A local average in the hard-core lattice gas on the edge-decorated triangular lattice with two types of bond

The infinite edge-decorated triangular lattice has sites A, B, C and D in each cell (x,y). With a bare letter meaning cell 0, the bonds of type 1 are the translates of A–B, B–C(1,−1) and B–D; those of type 2 are the translates of A–B(−1,0), B–C and B–D(0,−1). Each site holds n = 0 or 1 particles. The Boltzmann weight has a factor (1 − nᵢnⱼ) for each bond of type 1, (5/2)^(nᵢnⱼ) for each bond of type 2 and (1/5)^nᵢ for each site. Bound ⟨nᵢ⟩ on site B, averaged over the lattice's symmetries, in any periodic Gibbs state.

Bounds are rounded outwards (lower ones down, upper ones up), and the gaps between them come from the printed numbers.

Averaging over lattice symmetries keeps a state Gibbs. In a Gibbs state any finite set of free sites has Boltzmann probabilities given its boundary (the Dobrushin–Lanford–Ruelle equations), but the boundary's distribution is unknown. So any quantity's average lies between its least and greatest conditional mean, and terms that average to zero by symmetry may be added to it first. The tables give these conditional means, with one boundary state for each distinct row of means, and in each ⟨X⟩ is the wanted average. Boundary states that break an exclusion, or leave the free sites no allowed state, cannot occur and are left out.

Let site 0 = B be free, with the boundary 1 = A, 2 = C(1,−1), 3 = D, 4 = A(1,0), 5 = C, 6 = D(0,−1). Take X = n₀, Y = (n₁ + n₂ + n₃)/3 and V = (n₄ + n₅ + n₆)/3. By symmetry ⟨Y⟩ = ⟨V⟩.
boundary | odds 0:1 | X | Y | V | X + (11/29)(Y − V)
000000 | 5:1 | 1/6 | 0 | 0 | 0.167
000001 | 2:1 | 1/3 | 0 | 1/3 | 0.207
000011 | 4:5 | 5/9 | 0 | 2/3 | 0.303
000111 | 8:25 | 25/33 | 0 | 1 | 0.378
001000 | 1:0 | 0 | 1/3 | 0 | 0.126
001001 | 1:0 | 0 | 1/3 | 1/3 | 0
001011 | 1:0 | 0 | 1/3 | 2/3 | −0.126
001111 | 1:0 | 0 | 1/3 | 1 | −0.253
011000 | 1:0 | 0 | 2/3 | 0 | 0.253
011001 | 1:0 | 0 | 2/3 | 1/3 | 0.126
011011 | 1:0 | 0 | 2/3 | 2/3 | 0
011111 | 1:0 | 0 | 2/3 | 1 | −0.126
111000 | 1:0 | 0 | 1 | 0 | 11/29
111001 | 1:0 | 0 | 1 | 1/3 | 0.253
111011 | 1:0 | 0 | 1 | 2/3 | 0.126
111111 | 1:0 | 0 | 1 | 1 | 0
X is least at 001000, 001001 and ten other rows, so ⟨X⟩ ≥ 0. X + (11/29)(Y − V) is greatest at 111000, so ⟨X⟩ ≤ 11/29.

Let sites 0 = B(−1,0) and 1 = A be free, with the boundary 2 = A(−1,0), 3 = C(0,−1), 4 = D(−1,0), 5 = C(−1,0), 6 = D(−1,−1), 7 = B. Take X = n₀, Y = n₁, V = (n₅ + n₆)/2 and W = (n₂ + n₃ + n₄ + n₅ + n₆)/5. By symmetry ⟨Y⟩ = ⟨V⟩ and ⟨Y⟩ = ⟨W⟩.
boundary | odds 00:01:10:11 | X | Y | V | W | X + (4/11)(Y − V) − (10/11)(Y − W) | X + (9/16)(Y − V) − (8/23)(Y − W)
000000 | 10:2:2:1 | 1/5 | 1/5 | 0 | 0 | 1/11 | 0.243
000001 | 5:0:1:0 | 1/6 | 0 | 0 | 0 | 0.167 | 0.167
000010 | 20:4:10:5 | 5/13 | 3/13 | 1/2 | 1/5 | 0.259 | 0.222
000011 | 2:0:1:0 | 1/3 | 0 | 1/2 | 1/5 | 0.333 | 0.122
000110 | 40:8:50:25 | 25/41 | 11/41 | 1 | 2/5 | 0.463 | 0.244
000111 | 4:0:5:0 | 5/9 | 0 | 1 | 2/5 | 0.556 | 0.132
001000 | 5:1:0:0 | 0 | 1/6 | 0 | 1/5 | 1/11 | 0.105
001001 | 1:0:0:0 | 0 | 0 | 0 | 1/5 | 0.182 | 0.070
001010 | 5:1:0:0 | 0 | 1/6 | 1/2 | 2/5 | 1/11 | −0.106
001011 | 1:0:0:0 | 0 | 0 | 1/2 | 2/5 | 0.182 | −0.142
001110 | 5:1:0:0 | 0 | 1/6 | 1 | 3/5 | 1/11 | −0.318
001111 | 1:0:0:0 | 0 | 0 | 1 | 3/5 | 0.182 | −0.354
011000 | 5:1:0:0 | 0 | 1/6 | 0 | 2/5 | 0.273 | 0.175
011001 | 1:0:0:0 | 0 | 0 | 0 | 2/5 | 0.364 | 0.139
011010 | 5:1:0:0 | 0 | 1/6 | 1/2 | 3/5 | 0.273 | −0.037
011011 | 1:0:0:0 | 0 | 0 | 1/2 | 3/5 | 0.364 | −0.073
011110 | 5:1:0:0 | 0 | 1/6 | 1 | 4/5 | 0.273 | −0.248
011111 | 1:0:0:0 | 0 | 0 | 1 | 4/5 | 0.364 | −0.284
111000 | 5:1:0:0 | 0 | 1/6 | 0 | 3/5 | 0.455 | 0.2445
111001 | 1:0:0:0 | 0 | 0 | 0 | 3/5 | 0.545 | 0.209
111010 | 5:1:0:0 | 0 | 1/6 | 1/2 | 4/5 | 0.455 | 0.033
111011 | 1:0:0:0 | 0 | 0 | 1/2 | 4/5 | 0.545 | −0.003
111110 | 5:1:0:0 | 0 | 1/6 | 1 | 1 | 0.455 | −0.179
111111 | 1:0:0:0 | 0 | 0 | 1 | 1 | 0.545 | −0.215
X + (4/11)(Y − V) − (10/11)(Y − W) is least at 000000, 001000 and two other rows, so ⟨X⟩ ≥ 1/11. X + (9/16)(Y − V) − (8/23)(Y − W) is greatest at 111000, so ⟨X⟩ ≤ 0.2445.

Using every such identity gives a linear program for the boundary states' probabilities. Each row below adds one set of free sites, which replaces any that it contains. Gaps are relative to |⟨nᵢ⟩|, which is 0.158 at the last row's midpoint.
region added | unknowns | ⟨nᵢ⟩ ≥ | ⟨nᵢ⟩ ≤ | gap | time
each single site | 24 | 0.090 | 0.231 | 89% | 0.01 s
B(−1,0), A | 40 | 0.127 | 0.228 | 64% | <0.01 s
A, B | 80 | 0.1516 | 0.1605 | 5.6% | 0.02 s
A, B, A(1,0) | 40 | 0.1527 | 0.1596 | 4.4% | 0.01 s
B(−1,0), C(−1,0), A | 80 | 0.1557 | 0.1596 | 2.5% | 0.02 s
D(−1,−1), B(−1,0), C(−1,0), A | 60 | 0.1557 | 0.1596 | 2.5% | 0.02 s
C(1,−1), A, B, C, A(1,0) | 60 | 0.1557 | 0.1593 | 2.3% | 0.02 s
D(0,−1), C(1,−1), A, B, C, A(1,0) | 40 | 0.1557 | 0.1593 | 2.3% | 0.02 s
D(0,−1), C(1,−1), A, B, C, D, A(1,0) | 20 | 0.1557 | 0.1593 | 2.3% | 0.01 s
D(−1,0), A, B, C, D, B(−1,1), C(−1,1), A(0,1) | 164 | 0.1559 | 0.1593 | 2.2% | 0.2 s

In row 9, the range is [0.0559, 0.1844] from one region and its own symmetries alone, [0.1552, 0.1634] with identities between single sites and [0.1557, 0.1593] with those between pairs. The largest shifts, in total variation, that each neighbour alone can cause in a site's distribution sum to as much as 3×25/33 + 3×2/9 ≈ 2.94, so Dobrushin's criterion does not apply. With the weight (5/2)^(nᵢnⱼ) changed to w^(nᵢnⱼ), row 9 gives [0.1159, 0.1162] at w = 4/3, [0.1278, 0.1286] at w = 5/3, [0.1966, 0.2091] at w = 4 and [0.2362, 0.2597] at w = 6.